# A lower bound from sets of anticommuting Pauli strings: one O–O σ bond and one lone pair of the hydroperoxide ion with its O2–O1–H angle at 85°

The hydroperoxide ion (HO₂⁻, SMILES O[O-], with its heavy atoms numbered from the left), with its O2–O1–H angle set to 85°. Bond lengths in Å: O1–O2 1.46. We keep 4 electrons in 3 localized RHF/cc-pVDZ orbitals, and freeze the other 14. Filled in the mean field: 1 = σ(O1–O2), 2 = p(O2). Empty: 3 = σ*(O1–O2).

H = Σ h_pq E_pq + ½ Σ (pq|rs) (E_pq E_rs − δ_qr E_ps), where E_pq = a†_p↑ a_q↑ + a†_p↓ a_q↓. It is defined by these rounded integrals, in units of 10 millihartree, with h_pq = h_qp and (pq|rs) = (qp|rs) = (rs|pq). Any others are zero.
h11 = −222, h22 = −187, h33 = −162, h13 = 25
(11|11) = 74, (11|22) = 51, (11|33) = 67, (22|22) = 76, (22|33) = 61, (33|33) = 71
(12|12) = 2, (13|13) = 21, (23|23) = 3
(11|13) = 6, (22|13) = −17, (33|13) = −5
(12|23) = −2

Proved bounds are rounded outwards, and the gaps between them come from the printed numbers. Means, estimates and other approximate numbers below are rounded one at a time, so a list of them can miss its exact total in the last digit, and one that shows as zero may just be small. The bounds and gains that are used to compare choices come from unrounded coefficients, so a proof with rounded ones can differ from them. Choices that are combined are tuned again together, so their gains do not simply add.

The aim is to bound the lowest energy E with two up and two down electrons from below, mainly by using which terms of H anticommute.

## Pauli strings

Give each spin orbital a qubit, and write a string as its 3 up qubits, a dot and its 3 down qubits. The Jordan–Wigner mapping turns an occupation into (1 − Z)/2, and a hop a†_p a_q + a†_q a_p into (XZ…ZX + YZ…ZY)/2, running from p to q. With fixed numbers of up and down electrons, exchanging X and Y in a half that has an even number of each, as all of ours do, leaves a string's mean unchanged, and so does exchanging the two halves, in a ground state that is even or odd under reversing all spins. So we may add up the coefficients of such equivalent strings, and later use whichever of them is convenient. Then E is the mean, in that ground state, of
−349.75 + 78.5 ZII·III + 39.5 IZI·III + 10.5 IIZ·III + 24.5 ZZI·III + 23 ZIZ·III + 18.5 ZII·ZII + 25.5 ZII·IZI + 33.5 ZII·IIZ + 29 IZZ·III + 19 IZI·IZI + 30.5 IZI·IIZ + 17.75 IIZ·IIZ + 15 XIX·III + 19 XZX·III − 6 XZX·ZII + 17 XZX·IZI + 5 XZX·IIZ + 2 XXI·XXI − 4 XXI·IXX + 21 XZX·XZX + 3 IXX·IXX

Each string P has P² = 1, so 1 ± P = (1 ± P)²/2 is a square. Bounding every string by itself gives E ≥ −349.75 − 441.75 = −791.5.

## A trial state

H is small enough to diagonalize numerically, so we use the ground state and its energy to choose a short trial state, allowing up to nine configurations and 36 determinants in all. For an upper bound, mix these configurations, where |220⟩ means a†_1↑ a†_1↓ a†_2↑ a†_2↓ acting on the vacuum, and so on:
φ1 = |220⟩
φ2 = |022⟩
The determinant |220⟩ has the energy −2·222 − 2·187 + 74 + 76 + 4·51 − 2·2 = −468. By the Slater–Condon rules, the lower triangle of ⟨φi|H + 468|φj⟩ is
φ1: 0
φ2: 21, 155
Take ψ = 20 φ1 − 3 φ2. Then ⟨ψ|H + 468|ψ⟩ = −1125 and ⟨ψ|ψ⟩ = 409, so E ≤ −468 − 1125/409 ≤ −470.75.

## Using the numbers of electrons

A term c P wastes |c| + c ⟨P⟩, which we work out, like the later slacks and sums of squares, from unrounded means. In ψ, the strings with only Z waste about 234.9, and the others waste 85.8. But the numbers of electrons are fixed, so
M↑ = 1 + ZII·III + IZI·III + IIZ·III
is zero. So we can add ½ (M B + B M) for any B, which is the product M B without the pairs of strings that anticommute. Each string in B adds its coefficient to all its products with a single Z, so it can reduce several of them at once. We can also subtract a product (1 ± P)(1 ± P′) of commuting strings, which is a square, and wastes little if one factor nearly vanishes in ψ. We let B have a constant, each single Z and each hop with a nonzero (pq|rr), and allow every product in which P and P′ are single Z, or are ZZ that share a Z. We expect good multiples to cancel the strings whose signs are wrong for ψ, and to leave large ones with the right sign, as the next step will need those. To find the multiples, we don't use ψ, but look ahead, and tune them for a high bound together with sets of anticommuting strings of any size, with a small penalty on the products. We keep those multiples throughout, though others may suit single strings or pairs better. With multiples that were tuned numerically, together with anticommuting sets, adding
M↑ (3.5 − 17 ZII·III − 7.5 IZI·III − 4.5 IIZ·III − 18.5 III·ZII − 17 III·IZI − 15 III·IIZ − 14.5 XZX·III − 4.5 III·XZX)
and subtracting
2(1 + IZI·III)(1 + III·IZI) + 2.75(1 − IIZ·III)(1 − III·IIZ) + 1.5(1 + ZIZ·III)(1 − ZII·IZI)
leaves the constant −381.5 and these strings.

| string | coefficient | mean in ψ |
| --- | --- | --- |
| ZII·III | 46.5 | −0.96 |
| IZI·III | 14.5 | −1.00 |
| ZII·IZI | −8.5 | 0.96 |
| IZZ·III | 17 | −0.96 |
| XIX·III | 0.5 | 0.00 |
| XZX·ZII | −10.5 | 0.00 |
| XZX·IZI | 12.5 | 0.00 |
| XZX·IIZ | 0.5 | 0.00 |
| XXI·XXI | 2 | 0.00 |
| XXI·IXX | −4 | 0.00 |
| XZX·XZX | 21 | −0.29 |
| IXX·IXX | 3 | 0.00 |

The products waste about 0.2. Now the strings with only Z waste about 3.2 and the others 47.8, and bounding each by itself gives E ≥ −381.5 − 140.5 = −522.

## Pairs of anticommuting strings

Two strings anticommute when the number of places at which they have different letters, neither of them I, is odd. If all the strings in A = Σ c P anticommute with each other, their cross terms cancel and A² = Σ c². So for any r ≥ √(Σ c²), r + A ≥ (r + A)²/2r ≥ 0, and the whole set costs r in place of Σ |c|. We take r to be that root, rounded up. A small term x that joins a large term z then adds only about x²/2z. So we expect a string whose mean is small to do best with a partner that is large and already has the right sign. A large string can be divided among several sets, and it is best divided in proportion to the sizes of its partners.

Searching numerically through the 49 inequivalent pairs for the best bound, and then dropping any that add little, gives these.

| set | r | slack in ψ |
| --- | --- | --- |
| 17.2 ZII·III − 10.5 XZX·ZII | 20.16 | 3.72 |
| 20.4 ZII·III + 12.5 XZX·IZI | 23.93 | 4.43 |
| 3.2 IZI·III + 2 XXI·XXI | 3.78 | 0.58 |
| 6.5 IZI·III − 4 XXI·IYY | 7.64 | 1.14 |
| 8.9 ZII·III + 5.4 XZX·XZX | 10.42 | 0.33 |
| −8.5 ZII·IZI + 5.2 XZX·XZX | 9.97 | 0.32 |
| 17 IZZ·III + 10.4 XZX·XZX | 19.93 | 0.63 |
| 4.8 IZI·III + 3 IYY·IXX | 5.67 | 0.87 |

That leaves, outside any set,
0.5 XIX·III + 0.5 XZX·IIZ
whose sizes add up to 1, with a slack of about 1.00 in ψ.
Hence E ≥ −381.5 − 20.16 − 23.93 − 3.78 − 7.64 − 10.42 − 9.97 − 19.93 − 5.67 − 1 = −484.

## Larger sets

The same square shows that the means of anticommuting strings obey the uncertainty relation Σ ⟨P⟩² ≤ 1. The bound above, with its best shares, would be reached if each string had the mean −c/r of its set, or ±1 outside any set. A larger set can help only if those means break the relation. Repeat the numerical search, with sets of any size. Its result includes four larger sets. The table has the three with the largest r, and for comparison four random sets, cut to their three largest strings. The last column is what each would add alone to the pairs' bound (computed, not proved).

| source | strings | means that reach the bound | their sum of squares | the same sum in ψ | gain |
| --- | --- | --- | --- | --- | --- |
| the search | ZII·III, XZX·ZII, YYI·XXI, XXI·IYY, XZX·XZX | −0.85, 0.52, −0.53, 0.53, −0.52 | 1.83 | 1.00 | 4.8 |
| the search | IZZ·III, XZX·IZI, YYI·XXI, YYI·IYY | −0.85, −0.52, −0.53, 0.53 | 1.56 | 0.91 | 1.8 |
| the search | IZI·III, XXI·XXI, XXI·IYY, IYY·YYI, IYY·IXX | −0.85, −0.53, 0.53, 0.53, −0.53 | 1.83 | 1.00 | 1.9 |
| random | ZII·III, YYI·XXI, YYI·IYY | −0.85, −0.53, 0.53 | 1.28 | 0.91 | 0.2 |
| random | ZII·III, YYI·IYY, XZX·YZY | −0.85, 0.53, −0.52 | 1.28 | 1.00 | 1.1 |
| random | ZII·IZI, XZX·ZII, XZX·XZX | 0.85, 0.52, −0.52 | 1.27 | 1.00 | 1.3 |
| random | XIX·III, YYI·XXI, IYY·IYY | −1.00, −0.53, −0.53 | 1.56 | 0.00 | 0.2 |

In full, that search gives these sets.

| set | r | slack in ψ |
| --- | --- | --- |
| IZZ·III + 0.5 XIX·III | 1.12 | 0.16 |
| 16 IZZ·III + 8.1 XZX·IZI + 0.4 YYI·XXI − 0.7 YYI·IYY | 17.96 | 2.66 |
| 46.5 ZII·III − 10.5 XZX·ZII + 1.3 YYI·XXI − 2 XXI·IYY + 21 XZX·XZX | 52.15 | 1.54 |
| 14.5 IZI·III + 0.3 XXI·XXI − 0.5 XXI·IYY − 0.5 IYY·YYI + 1.8 IYY·IXX | 14.64 | 0.14 |
| −8.5 ZII·IZI + 4.4 XZX·IZI − 0.3 IYY·XXI + 1.2 IYY·IYY | 9.66 | 1.53 |

That leaves, outside any set,
0.5 XZX·IIZ
whose sizes add up to 0.5, with a slack of about 0.50 in ψ.
Hence E ≥ −381.5 − 1.12 − 17.96 − 52.15 − 14.64 − 9.66 − 0.5 = −477.53.

## Result

So −477.53 ≤ E ≤ −470.75 is proved for this Hamiltonian. The window is 6.78 wide (about 68 millihartree). Diagonalizing in floating point gives E ≈ −470.90, which isn't part of the proof.

# The same method for one O–O σ bond and one lone pair of the hydroperoxide ion with its O2–O1–H angle at 145°

The hydroperoxide ion (HO₂⁻, SMILES O[O-], with its heavy atoms numbered from the left), with its O2–O1–H angle set to 145°. Bond lengths in Å: O1–O2 1.46. We keep 4 electrons in 3 localized RHF/cc-pVDZ orbitals, and freeze the other 14. Filled in the mean field: 1 = σ(O1–O2), 2 = p(O2). Empty: 3 = σ*(O1–O2). Only the repulsion integrals that round to at least 20 millihartree in size are kept, and the mean field of the others is included in h.

H = Σ h_pq E_pq + ½ Σ (pq|rs) (E_pq E_rs − δ_qr E_ps), where E_pq = a†_p↑ a_q↑ + a†_p↓ a_q↓. It is defined by these rounded integrals, in units of 10 millihartree, with h_pq = h_qp and (pq|rs) = (qp|rs) = (rs|pq). Any others are zero.
h11 = −240, h22 = −180, h33 = −165, h13 = 9
(11|11) = 80, (11|22) = 45, (11|33) = 63, (22|22) = 77, (22|33) = 64, (33|33) = 74
(13|13) = 15, (23|23) = 3
(11|13) = 13, (22|13) = −12, (33|13) = −4
(12|23) = −2

The aim is to bound the lowest energy E with two up and two down electrons from below, mainly by using which terms of H anticommute.

## Pauli strings

Give each spin orbital a qubit, and write a string as its 3 up qubits, a dot and its 3 down qubits. With fixed numbers of up and down electrons, exchanging X and Y in a half that has an even number of each, as all of ours do, leaves a string's mean unchanged, and so does exchanging the two halves, in a ground state that is even or odd under reversing all spins. So we may add up the coefficients of such equivalent strings, and later use whichever of them is convenient. Then E is the mean, in that ground state, of
−364.25 + 99.5 ZII·III + 34 IZI·III + 10 IIZ·III + 22.5 ZZI·III + 24 ZIZ·III + 20 ZII·ZII + 22.5 ZII·IZI + 31.5 ZII·IIZ + 30.5 IZZ·III + 19.25 IZI·IZI + 32 IZI·IIZ + 18.5 IIZ·IIZ + 10 XIX·III + 5 XZX·III − 13 XZX·ZII + 12 XZX·IZI + 4 XZX·IIZ − 4 XXI·IXX + 15 XZX·XZX + 3 IXX·IXX

Bounding every string by itself gives E ≥ −364.25 − 430.25 = −794.5.

## A trial state

H is small enough to diagonalize numerically, so we use the ground state and its energy to choose a short trial state, allowing up to nine configurations and 36 determinants in all. For an upper bound, mix these configurations, where |220⟩ means a†_1↑ a†_1↓ a†_2↑ a†_2↓ acting on the vacuum, and so on:
φ1 = |220⟩
φ2 = |022⟩
The determinant |220⟩ has the energy −2·240 − 2·180 + 80 + 77 + 4·45 = −503. By the Slater–Condon rules, the lower triangle of ⟨φi|H + 503|φj⟩ is
φ1: 0
φ2: 15, 214
Take ψ = 50 φ1 − 3 φ2. Then ⟨ψ|H + 503|ψ⟩ = −2574 and ⟨ψ|ψ⟩ = 2509, so E ≤ −503 − 2574/2509 ≤ −504.02.

## Using the numbers of electrons

A term c P wastes |c| + c ⟨P⟩, which we work out, like the later slacks and sums of squares, from unrounded means. In ψ, the strings with only Z waste about 226.3, and the others waste 64.2. But the numbers of electrons are fixed, so
M↑ = 1 + ZII·III + IZI·III + IIZ·III
is zero. So we can add ½ (M B + B M) for any B, which is the product M B without the pairs of strings that anticommute. With multiples that were tuned numerically, together with anticommuting sets, adding
M↑ (−9.5 − 20.75 ZII·III − 5.25 IZI·III − 3.25 IIZ·III − 19 III·ZII − 19.25 III·IZI − 12.5 III·IIZ − 4.75 XZX·III − 0.25 III·XZX)
and subtracting
(1 + ZII·III)(1 + III·ZII) + 5.75(1 − IIZ·III)(1 − III·IIZ) + 0.25(1 + IZZ·III)(1 + IZI·IIZ)
leaves the constant −410 and these strings.

| string | coefficient | mean in ψ |
| --- | --- | --- |
| ZII·III | 48.25 | −0.99 |
| IIZ·III | −3.75 | 0.99 |
| ZZI·III | −3.5 | 0.99 |
| ZII·IZI | −15.75 | 0.99 |
| IZZ·III | 21.75 | −0.99 |
| XIX·III | 5.25 | 0.00 |
| XZX·ZII | −13.25 | 0.00 |
| XZX·IZI | 11.75 | 0.00 |
| XZX·IIZ | 3.75 | 0.00 |
| XXI·IXX | −4 | 0.00 |
| XZX·XZX | 15 | −0.12 |
| IXX·IXX | 3 | 0.00 |

The products waste about 0.1. Now the strings with only Z waste about 0.7 and the others 54.2, and bounding each by itself gives E ≥ −410 − 149 = −559.

## Pairs of anticommuting strings

Searching numerically through the 51 inequivalent pairs for the best bound, and then dropping any that add little, gives these.

| set | r | slack in ψ |
| --- | --- | --- |
| 8.6 IZZ·III + 5.25 XIX·III | 10.08 | 1.54 |
| 21.55 ZII·III − 13.25 XZX·ZII | 25.3 | 3.90 |
| 15.4 ZII·III + 9.45 XZX·IZI | 18.07 | 2.78 |
| −3.75 IIZ·III + 2.3 XZX·IZI | 4.4 | 0.68 |
| −5.5 ZII·IZI + 3.75 XZX·IIZ | 6.66 | 1.20 |
| 11.3 ZII·III + 6.9 XZX·YZY | 13.25 | 1.21 |
| 13.15 IZZ·III + 8.1 XZX·YZY | 15.45 | 1.43 |
| −5.85 ZII·IZI − 4 IYY·XXI | 7.09 | 1.28 |
| −4.4 ZII·IZI + 3 IYY·IYY | 5.33 | 0.96 |

That leaves, outside any set,
−3.5 ZZI·III
whose sizes add up to 3.5, with a slack of about 0.03 in ψ.
Hence E ≥ −410 − 10.08 − 25.3 − 18.07 − 4.4 − 6.66 − 13.25 − 15.45 − 7.09 − 5.33 − 3.5 = −519.13.

## Larger sets

Repeat the numerical search, with sets of any size. Its result includes six larger sets. The table has the three with the largest r, and for comparison four random sets, cut to their three largest strings. The last column is what each would add alone to the pairs' bound (computed, not proved).

| source | strings | means that reach the bound | their sum of squares | the same sum in ψ | gain |
| --- | --- | --- | --- | --- | --- |
| the search | ZII·III, XZX·ZII, XXI·IXX, XZX·YZY | −0.85, 0.52, 0.56, −0.52 | 1.59 | 1.00 | 5.1 |
| the search | ZII·III, XZX·IZI, YYI·IXX | −0.85, −0.52, 0.56 | 1.32 | 0.99 | 1.5 |
| the search | ZII·IZI, XZX·IIZ, XZX·XZX, IXX·YYI, IYY·IXX | 0.83, −0.56, −0.52, 0.56, −0.56 | 1.91 | 1.00 | 4.2 |
| random | IIZ·III, XIX·III, IYY·XXI | 0.85, −0.52, 0.56 | 1.32 | 0.99 | 0.6 |
| random | XIX·III, ZII·XZX, IYY·IXX | −0.52, 0.52, −0.56 | 0.86 | 0.00 | 0.0 |
| random | XZX·ZII, XZX·XZX, IYY·XXI | 0.52, −0.52, 0.56 | 0.86 | 0.01 | 0.0 |
| random | XZX·IZI, IIZ·XZX, IYY·IYY | −0.52, −0.56, −0.56 | 0.91 | 0.00 | 0.0 |

In full, that search gives these sets.

| set | r | slack in ψ |
| --- | --- | --- |
| 11.45 IZZ·III + 5.25 XIX·III − 0.5 YYI·IXX | 12.61 | 1.24 |
| 21.7 ZII·III + 10.05 XZX·IZI − YYI·IXX | 23.94 | 2.40 |
| 26.55 ZII·III − 9.55 XZX·ZII − 1.1 XXI·IXX + 7.6 XZX·YZY | 29.25 | 1.98 |
| 10.3 IZZ·III − 3.7 XZX·ZII − 0.5 XXI·IXX + 3 XZX·YZY | 11.36 | 0.78 |
| −15.75 ZII·IZI + 3.75 XZX·IIZ + 4.4 XZX·XZX − 0.7 IXX·YYI + 2.4 IYY·IXX | 16.97 | 0.81 |
| −3.75 IIZ·III + 1.7 XZX·IZI − 0.2 IYY·XXI + 0.6 IYY·IYY | 4.17 | 0.45 |

That leaves, outside any set,
−3.5 ZZI·III
whose sizes add up to 3.5, with a slack of about 0.03 in ψ.
Hence E ≥ −410 − 12.61 − 23.94 − 29.25 − 11.36 − 16.97 − 4.17 − 3.5 = −511.8.

## Result

So −511.80 ≤ E ≤ −504.02 is proved for this Hamiltonian. The window is 7.78 wide (about 78 millihartree). Diagonalizing in floating point gives E ≈ −504.20, which isn't part of the proof.

# The same method for one O–O σ bond and one lone pair of the hydroperoxide ion with its O2–O1–H angle at 180°

The hydroperoxide ion (HO₂⁻, SMILES O[O-], with its heavy atoms numbered from the left), with its O2–O1–H angle set to 180°. Bond lengths in Å: O1–O2 1.46. We keep 4 electrons in 3 localized RHF/cc-pVDZ orbitals, and freeze the other 14. Filled in the mean field: 1 = σ(O1–O2), 2 = p(O2). Empty: 3 = σ*(O1–O2). Only the repulsion integrals that round to at least 20 millihartree in size are kept, and the mean field of the others is included in h.

H = Σ h_pq E_pq + ½ Σ (pq|rs) (E_pq E_rs − δ_qr E_ps), where E_pq = a†_p↑ a_q↑ + a†_p↓ a_q↓. It is defined by these rounded integrals, in units of 10 millihartree, with h_pq = h_qp and (pq|rs) = (qp|rs) = (rs|pq). Any others are zero.
h11 = −243, h22 = −170, h33 = −161, h13 = 4
(11|11) = 74, (11|22) = 40, (11|33) = 56, (22|22) = 77, (22|33) = 66, (33|33) = 75
(13|13) = 10, (23|23) = 3
(11|13) = 12, (22|13) = −8, (33|13) = −2

The aim is to bound the lowest energy E with two up and two down electrons from below, mainly by using which terms of H anticommute.

## Pauli strings

Give each spin orbital a qubit, and write a string as its 3 up qubits, a dot and its 3 down qubits. With fixed numbers of up and down electrons, exchanging X and Y in a half that has an even number of each, as all of ours do, leaves a string's mean unchanged, and so does exchanging the two halves, in a ground state that is even or odd under reversing all spins. So we may add up the coefficients of such equivalent strings, and later use whichever of them is convenient. Then E is the mean, in that ground state, of
−362 + 115 ZII·III + 27 IZI·III + 8 IIZ·III + 20 ZZI·III + 23 ZIZ·III + 18.5 ZII·ZII + 20 ZII·IZI + 28 ZII·IIZ + 31.5 IZZ·III + 19.25 IZI·IZI + 33 IZI·IIZ + 18.75 IIZ·IIZ + 8 XIX·III + 2 XZX·III − 12 XZX·ZII + 8 XZX·IZI + 2 XZX·IIZ + 10 XZX·XZX + 3 IXX·IXX

Bounding every string by itself gives E ≥ −362 − 407 = −769.

## A trial state

H is small enough to diagonalize numerically, so we use the ground state and its energy to choose a short trial state, allowing up to nine configurations and 36 determinants in all. For an upper bound, mix these configurations, where |220⟩ means a†_1↑ a†_1↓ a†_2↑ a†_2↓ acting on the vacuum, and so on:
φ1 = |220⟩
φ2 = |022⟩
The determinant |220⟩ has the energy −2·243 − 2·170 + 74 + 77 + 4·40 = −515. By the Slater–Condon rules, the lower triangle of ⟨φi|H + 515|φj⟩ is
φ1: 0
φ2: 10, 263
Take ψ = 20 φ1 − φ2. Then ⟨ψ|H + 515|ψ⟩ = −137 and ⟨ψ|ψ⟩ = 401, so E ≤ −515 − 137/401 ≤ −515.34.

## Using the numbers of electrons

A term c P wastes |c| + c ⟨P⟩, which we work out, like the later slacks and sums of squares, from unrounded means. In ψ, the strings with only Z waste about 209.7, and the others waste 44.0. But the numbers of electrons are fixed, so
M↑ = 1 + ZII·III + IZI·III + IIZ·III
is zero. So we can add ½ (M B + B M) for any B, which is the product M B without the pairs of strings that anticommute. With multiples that were tuned numerically, together with anticommuting sets, adding
M↑ (−4.75 − 20 ZII·III − 3 IZI·III − 3 IIZ·III − 14.75 III·ZII − 19.25 III·IZI − 13.5 III·IIZ − 1.75 XZX·III − 0.25 III·XZX)
and subtracting
3.75(1 + ZII·III)(1 + III·ZII) + 5(1 − IIZ·III)(1 − III·IIZ) + 0.25(1 + IZZ·III)(1 + IZI·IIZ)
leaves the constant −401.75 and these strings.

| string | coefficient | mean in ψ |
| --- | --- | --- |
| ZII·III | 68 | −1.00 |
| IIZ·III | −3.25 | 1.00 |
| ZZI·III | −3 | 1.00 |
| ZII·IZI | −14 | 1.00 |
| ZII·IIZ | −0.25 | −1.00 |
| IZZ·III | 25.25 | −1.00 |
| XIX·III | 6.25 | 0.00 |
| XZX·ZII | −12.25 | 0.00 |
| XZX·IZI | 7.75 | 0.00 |
| XZX·IIZ | 1.75 | 0.00 |
| XZX·XZX | 10 | −0.10 |
| IXX·IXX | 3 | 0.00 |

The products waste about 0.1. Now the strings with only Z waste about 1.1 and the others 40.0, and bounding each by itself gives E ≥ −401.75 − 154.75 = −556.5.

## Pairs of anticommuting strings

Searching numerically through the 44 inequivalent pairs for the best bound, and then dropping any that add little, gives these.

| set | r | slack in ψ |
| --- | --- | --- |
| −14 ZII·IZI + 4.85 XIX·III | 14.82 | 0.89 |
| 4.1 IZZ·III + 1.4 XIX·III | 4.34 | 0.26 |
| 16.5 ZII·III − 5.75 XZX·ZII | 17.48 | 1.06 |
| −3 ZZI·III − XZX·ZII | 3.17 | 0.18 |
| 16.05 IZZ·III − 5.5 XZX·ZII | 16.97 | 1.00 |
| 22.5 ZII·III + 7.75 XZX·IZI | 23.8 | 1.41 |
| 5.1 IZZ·III + 1.75 XZX·IIZ | 5.4 | 0.33 |
| 29 ZII·III + 10 XZX·XZX | 30.68 | 0.83 |
| −3.25 IIZ·III + 3 IYY·IXX | 4.43 | 1.20 |

That leaves, outside any set,
−0.25 ZII·IIZ
whose sizes add up to 0.25, with a slack of about 0.50 in ψ.
Hence E ≥ −401.75 − 14.82 − 4.34 − 17.48 − 3.17 − 16.97 − 23.8 − 5.4 − 30.68 − 4.43 − 0.25 = −523.09.

## Larger sets

Repeat the numerical search, with sets of any size. Its result includes three larger sets. The table has those, and for comparison four random sets, cut to their three largest strings. The last column is what each would add alone to the pairs' bound (computed, not proved).

| source | strings | means that reach the bound | their sum of squares | the same sum in ψ | gain |
| --- | --- | --- | --- | --- | --- |
| the search | ZII·III, XZX·ZII, XZX·XZX | −0.95, 0.33, −0.33 | 1.11 | 1.00 | 1.7 |
| the search | ZII·IZI, XZX·ZII, XZX·XZX, IXX·IYY | 0.95, 0.33, −0.33, −0.68 | 1.57 | 1.00 | 1.6 |
| the search | ZII·III, XZX·IIZ, XZX·XZX | −0.95, −0.33, −0.33 | 1.11 | 1.00 | 0.5 |
| random | IIZ·III, XIX·III, IYY·IXX | 0.73, −0.33, −0.68 | 1.11 | 0.99 | 0.2 |
| random | IIZ·III, XZX·IZI, IYY·IXX | 0.73, −0.33, −0.68 | 1.11 | 0.99 | 0.2 |
| random | ZZI·III, XIX·III, IYY·IXX | 0.95, −0.33, −0.68 | 1.46 | 0.99 | 0.5 |
| random | XIX·III, ZII·XZX, IYY·IXX | −0.33, 0.33, −0.68 | 0.67 | 0.00 | 0.0 |

In full, that search gives these sets.

| set | r | slack in ψ |
| --- | --- | --- |
| 25.25 IZZ·III + 6.25 XIX·III | 26.02 | 0.90 |
| 25.6 ZII·III + 7.75 XZX·IZI | 26.75 | 1.28 |
| 35.3 ZII·III − 8.75 XZX·ZII + 6.2 XZX·XZX | 36.9 | 1.16 |
| 7.1 ZII·III + 1.75 XZX·IIZ + 1.3 XZX·XZX | 7.43 | 0.24 |
| −14 ZII·IZI − 3.5 XZX·ZII + 2.5 XZX·XZX + 3 IXX·IYY | 14.95 | 0.77 |

That leaves, outside any set,
−3.25 IIZ·III − 3 ZZI·III − 0.25 ZII·IIZ
whose sizes add up to 6.5, with a slack of about 0.53 in ψ.
Hence E ≥ −401.75 − 26.02 − 26.75 − 36.9 − 7.43 − 14.95 − 6.5 = −520.3.

## Result

So −520.30 ≤ E ≤ −515.34 is proved for this Hamiltonian. The window is 4.96 wide (about 50 millihartree). Diagonalizing in floating point gives E ≈ −515.53, which isn't part of the proof.